Two-electron density-matrix bounds for PPN with N–P1–P2 at 120°, (7e, 6o)

The model geometry is linear, with these bond lengths in Å: P1–N 1.53; P1–P2 1.97. From there the angle N–P1–P2 is set to 120°. H is the Coulomb Hamiltonian of 7 electrons in the 6 natural orbitals of a ²A″ CASSCF/def2-SVP solution, with 15 inner orbitals (13 a′, 2 a″) kept full. This finite model is defined by its integrals in double precision, and its lower bounds say nothing about the continuum.

Orbitals (Cs labels; main atomic weights):
1 (a′): in-plane π(P1–N, P1–P2); P1 3p 44%, P1 3s 24%
2 (a″): π(P1–N, P1–P2); P1 3p 52%, N 2p 35%
3 (a′): mixed; N 2p 47%, P2 3p 39%
4 (a″): nonbonding π; P2 3p 66%, N 2p 31%
5 (a′): in-plane π*(P1–N, P1–P2); N 2p 41%, P2 3p 33%
6 (a″): π*(P1–N, P1–P2); P1 3p 47%, N 2p 33%

The determinant Φ with occupations |222100⟩ and unpaired spins up lies at −735.4421 hartree. E is H's lowest doublet eigenvalue, in millihartree (mEh) from there, and −E will be called the correlation energy. How closely does each positivity condition bound E, and what does it forbid?

Energy bounds are rounded outwards (lower ones down, upper ones up). The gaps and percentages that follow come from the printed numbers, and are rounded down where marked ≥.

⟨H⟩ is linear in the one- and two-electron density matrices (the moments), so its minimum under conditions that every state obeys is a lower bound, here certified in interval arithmetic. The minimizing moments are called the optimum. With annihilators a, occupations n = a†a and their total N, ⟨B†B⟩ ≥ 0 for any linear combination B of monomials aa (D), a†a† (Q) or a†a (G). For aaa (T1) or a†aa (T2), the three-electron terms cancel in ⟨B†B + BB†⟩ ≥ 0. With S_z = S = 1/2, the sum rules are ⟨X(N↑ − 4)⟩ = ⟨X(N↓ − 3)⟩ = ⟨XS₊⟩ = 0 for X = 1 or a†a. They fix 6 ↑↑, 12 ↑↓ and 3 ↓↓ electron pairs, and 1, 6 and 3 hole pairs. The 498 distinct moments fill blocks of these sizes.
operators | A′ | A″
D, Q, ΔS_z = 0 | 18 | 18
D, Q, ΔS_z = ±1 | 6 | 9
G, ΔS_z = 0 | 36 | 36
G, ΔS_z = ±1 | 18 | 18
T1, ΔS_z = ±1/2 | 45 | 45
T1, ΔS_z = ±3/2 | 10 | 10
T2, ΔS_z = ±1/2 | 153 | 153
T2, ΔS_z = ±3/2 | 45 | 45

H couples Φ by V = 131 mEh to a function with occupations |220120⟩ that lies Δ = 220 above it, so those two alone reach about Δ/2 − √(V² + Δ²/4) = −61. Full CI (105 ²A″ functions) gives a state Ψ with the leading weights |222100⟩ 0.784, |220120⟩ 0.098, |212101⟩ 0.024, |211210⟩ 0.017, |221011⟩ 0.014, |202102⟩ 0.014 and occupations 1.973, 1.886, 1.728, 1.003, 0.297, 0.115. Another doublet lies only about 30 mEh higher, so an optimum may resemble a mixture of states more than Ψ. Ψ proves E ≤ −131.12 and is numerically exact, so a lower bound's gap to that is its own slack. Among cheaper upper bounds, CISD (44 functions) gives −113.9, CISDT (86 functions) gives −125.2 and CISDTQ (104 functions) gives −131.12, with excitations counted by orbital occupations.

In the ladder, Pauli caps each spin orbital at one electron. An eigenvalue is the least value of a condition's mean square over B with coefficients of norm 1, and the last column has those below −10⁻⁵ of the next two conditions, at each optimum.
conditions | E ≥ | gap | gap over −E | seconds | eigenvalues
D | −2043 | 1911.88 | 1458% | 0.07 | Q −2.5, G −8.8
D+Pauli | −1984 | 1852.88 | 1413% | 0.08 | Q −1.0, G −4.7
DQ | −529 | 397.88 | 303% | 0.09 | G −0.94, T1 −0.48
DG | −162.5 | 31.38 | 24% | 0.1 | Q −0.094, T1 −0.079
DQG | −146.90 | 15.78 | 12% | 0.2 | T1 −0.023, T2 −0.032
DQG+T1 | −140.18 | 9.06 | 6.9% | 0.3 | T2 −0.015
DQG+T2 | −133.62 | 2.50 | 1.9% | 1.6 | T1 −0.0012
DQG+T1+T2 | −133.57 | 2.45 | 1.9% | 1.9 | –

D alone lets orbital 1 [in-plane π(P1–N, P1–P2)] hold 2.17 electrons, and Pauli closes 3.1% of the D gap.

The D+Pauli optimum violates Q, for example on orbitals 2 [π(P1–N, P1–P2)] and 4 [nonbonding π]. For B = a†₂↑a†₄↑, B†B = (1−n₂↑)(1−n₄↑) = 1 − n₂↑ − n₄↑ + n₂↑n₄↑ has the rounded mean 0.000 in Ψ, but −0.765 in that optimum. In all, Q closes 79% of the D+Pauli gap. Imposing this inequality alone gains next to nothing. All of Q on these 2 orbitals gives E ≥ −1857, or 8.7% of the gain from Q.

The DQ optimum violates G, for example on orbitals 3 [mixed], 4 [nonbonding π], 5 [in-plane π*(P1–N, P1–P2)] and 6 [π*(P1–N, P1–P2)]. Take B₁ = a†₃↓a₄↓ and B₂ = a†₅↑a₆↑.
rounded mean of | Ψ | DQ
B₁†B₁ = (1−n₃↓)n₄↓ = n₄↓ − n₃↓n₄↓ | 0.015 | 0.189
B₂†B₂ = (1−n₅↑)n₆↑ = n₆↑ − n₅↑n₆↑ | 0.054 | 0.100
B₁†B₂ = a†₄↓a₃↓a†₅↑a₆↑ = a†₄↓a†₅↑a₆↑a₃↓ | −0.008 | −0.330
In the last column the cross term's size exceeds the Cauchy–Schwarz limit √(0.189×0.100) = 0.137. For B = B₁ + B₂, ⟨B†B⟩ = 0.189 + 0.100 − 2×0.330 = −0.371, against 0.053 in Ψ. In all, G closes 96% of the DQ gap. Imposing this 2×2 block alone gains next to nothing. All of G on these 4 orbitals gives E ≥ −465, or 17% of the gain from G.

The DG optimum violates Q, for example on orbitals 1 [in-plane π(P1–N, P1–P2)], 3 [mixed] and 5 [in-plane π*(P1–N, P1–P2)]. Take B₁ = a†₅↑a†₅↓, B₂ = a†₃↑a†₃↓ and B₃ = a†₁↑a†₁↓.
rounded mean of | Ψ | DG
B₁†B₁ = (1−n₅↑)(1−n₅↓) = 1 − n₅↑ − n₅↓ + n₅↑n₅↓ | 0.827 | 0.793
B₂†B₂ = (1−n₃↑)(1−n₃↓) = 1 − n₃↑ − n₃↓ + n₃↑n₃↓ | 0.114 | 0.121
B₃†B₃ = (1−n₁↑)(1−n₁↓) = 1 − n₁↑ − n₁↓ + n₁↑n₁↓ | 0.006 | 0.021
B₁†B₂ = a₅↓a₅↑a†₃↑a†₃↓ = a†₃↑a†₃↓a₅↓a₅↑ | −0.302 | −0.281
B₁†B₃ = a₅↓a₅↑a†₁↑a†₁↓ = a†₁↑a†₁↓a₅↓a₅↑ | −0.060 | −0.182
B₂†B₃ = a₃↓a₃↑a†₁↑a†₁↓ = a†₁↑a†₁↓a₃↓a₃↑ | 0.022 | −0.019
For B = B₁ + B₂ + 2B₃, the last column gives ⟨B†B⟩ = 0.793 + 0.121 + 4×0.021 − 2×0.281 − 4×0.182 − 4×0.019 = −0.368, against 0.209 in Ψ. In all, Q closes 50% of the DG gap. Imposing this 3×3 block alone gives E ≥ −159.8, or 17% of the gain from Q. All of Q on these 3 orbitals gives E ≥ −157.3, or 33% of that gain.

The DQG optimum violates T1, for example on orbitals 1 [in-plane π(P1–N, P1–P2)], 3 [mixed] and 5 [in-plane π*(P1–N, P1–P2)]. For B = a₅↓a₃↓a₁↓ (braces are anticommutators), {B†, B} = n₁↓n₃↓n₅↓ + (1−n₁↓)(1−n₃↓)(1−n₅↓) = 1 − n₁↓ − n₃↓ − n₅↓ + n₁↓n₃↓ + n₁↓n₅↓ + n₃↓n₅↓ has the mean 0.002 in Ψ, but −0.015 in that optimum. In all, T1 closes 43% of the DQG gap. Imposing this inequality alone gives E ≥ −146.57, or 4.9% of the gain from T1. All of T1 on these 3 orbitals gives E ≥ −146.28, or 9.2% of that gain.

The DQG optimum violates T2, for example on orbitals 2 [π(P1–N, P1–P2)], 3 [mixed], 4 [nonbonding π], 5 [in-plane π*(P1–N, P1–P2)] and 6 [π*(P1–N, P1–P2)]. Take B₁ = a†₅↓a₆↓a₄↓ and B₂ = a†₃↓a₆↓a₂↓.
rounded mean of | Ψ | DQG
{B₁†, B₁} = n₄↓(1−n₅↓)n₆↓ + (1−n₄↓)n₅↓(1−n₆↓) = n₅↓ − n₄↓n₅↓ + n₄↓n₆↓ − n₅↓n₆↓ | 0.125 | 0.100
{B₂†, B₂} = n₂↓(1−n₃↓)n₆↓ + (1−n₂↓)n₃↓(1−n₆↓) | 0.036 | 0.012
{B₁†, B₂} = [n₆↓ + (1−n₆↓)]a†₃↓a†₄↓a₅↓a₂↓ = a†₃↓a†₄↓a₅↓a₂↓ | 0.048 | 0.048
In the last column the cross term's size exceeds the Cauchy–Schwarz limit √(0.100×0.012) = 0.035. For B = B₁ − 2B₂, ⟨B†B + BB†⟩ = 0.100 + 4×0.012 − 4×0.048 = −0.044, against 0.077 in Ψ. In all, T2 closes 84% of the DQG gap. Imposing this 2×2 block alone gives E ≥ −146.82, or 0.6% of the gain from T2. All of T2 on these 5 orbitals gives E ≥ −143.60, or 25% of that gain.

The DQG+T1 optimum violates T2, for example on orbitals 2 [π(P1–N, P1–P2)], 4 [nonbonding π], 5 [in-plane π*(P1–N, P1–P2)] and 6 [π*(P1–N, P1–P2)]. Take B₁ = a†₄↓a₄↑a₂↑, B₂ = a†₂↓a₆↑a₂↑ and B₃ = a†₅↓a₆↑a₅↑, with {B₁†, B₃} = 0.
rounded mean of | Ψ | DQG+T1
{B₁†, B₁} = n₂↑n₄↑(1−n₄↓) + (1−n₂↑)(1−n₄↑)n₄↓ = n₄↓ + n₂↑n₄↑ − n₂↑n₄↓ − n₄↑n₄↓ | 0.9006 | 0.8538
{B₂†, B₂} = n₂↑(1−n₂↓)n₆↑ + (1−n₂↑)n₂↓(1−n₆↑) | 0.0320 | 0.0299
{B₃†, B₃} = n₅↑(1−n₅↓)n₆↑ + (1−n₅↑)n₅↓(1−n₆↑) | 0.0073 | 0.0034
{B₁†, B₂} = −[n₂↑ + (1−n₂↑)]a†₂↓a†₄↑a₆↑a₄↓ = −a†₂↓a†₄↑a₆↑a₄↓ | −0.1367 | −0.1343
{B₂†, B₃} = [n₆↑ + (1−n₆↑)]a†₂↑a†₅↓a₅↑a₂↓ = a†₂↑a†₅↓a₅↑a₂↓ | 0.0050 | 0.0097
For B = B₁ + 5B₂ − 6B₃, the last column gives ⟨B†B + BB†⟩ = 0.8538 + 25×0.0299 + 36×0.0034 − 10×0.1343 − 60×0.0097 = −0.2013, against 0.2964 in Ψ. In all, T2 closes 73% of the DQG+T1 gap. Imposing this 3×3 block alone gives E ≥ −140.14, or 0.6% of the gain from T2. All of T2 on these 4 orbitals gives E ≥ −140.10, or 1.2% of that gain.

The optima's moments, here and above, are uncertified. In this selection, n with no arrow counts both spins, and S is an orbital's spin.
rounded mean of | Ψ | DQG+T1+T2 | DQG+T1 | DQG | DQ
n₁ | 1.973 | 1.964 | 1.955 | 1.939 | 1.853
n₂ | 1.886 | 1.877 | 1.870 | 1.874 | 1.365
n₃ | 1.728 | 1.715 | 1.692 | 1.668 | 1.170
n₄ | 1.003 | 1.018 | 1.046 | 1.077 | 1.088
n₅ | 0.297 | 0.303 | 0.308 | 0.301 | 0.899
n₆ | 0.115 | 0.123 | 0.129 | 0.141 | 0.626
a†₅↑a†₅↓a₃↓a₃↑ | −0.302 | −0.291 | −0.287 | −0.286 | −0.256
a†₆↑a†₆↓a₂↓a₂↑ | −0.124 | −0.124 | −0.137 | −0.146 | −0.115
a†₅↑a†₅↓a₁↓a₁↑ | −0.060 | −0.063 | −0.088 | −0.095 | −0.034
S₂·S₄ | −0.018 | −0.018 | −0.016 | −0.018 | −0.002
S₄·S₆ | −0.016 | −0.018 | −0.021 | −0.020 | 0.003

So −133.57 ≤ E ≤ −131.12. CISD provably holds at least 113.9/146.90 ≥ 77.5% of the correlation energy by DQG, and 113.9/133.57 ≥ 85.2% by DQG+T1+T2.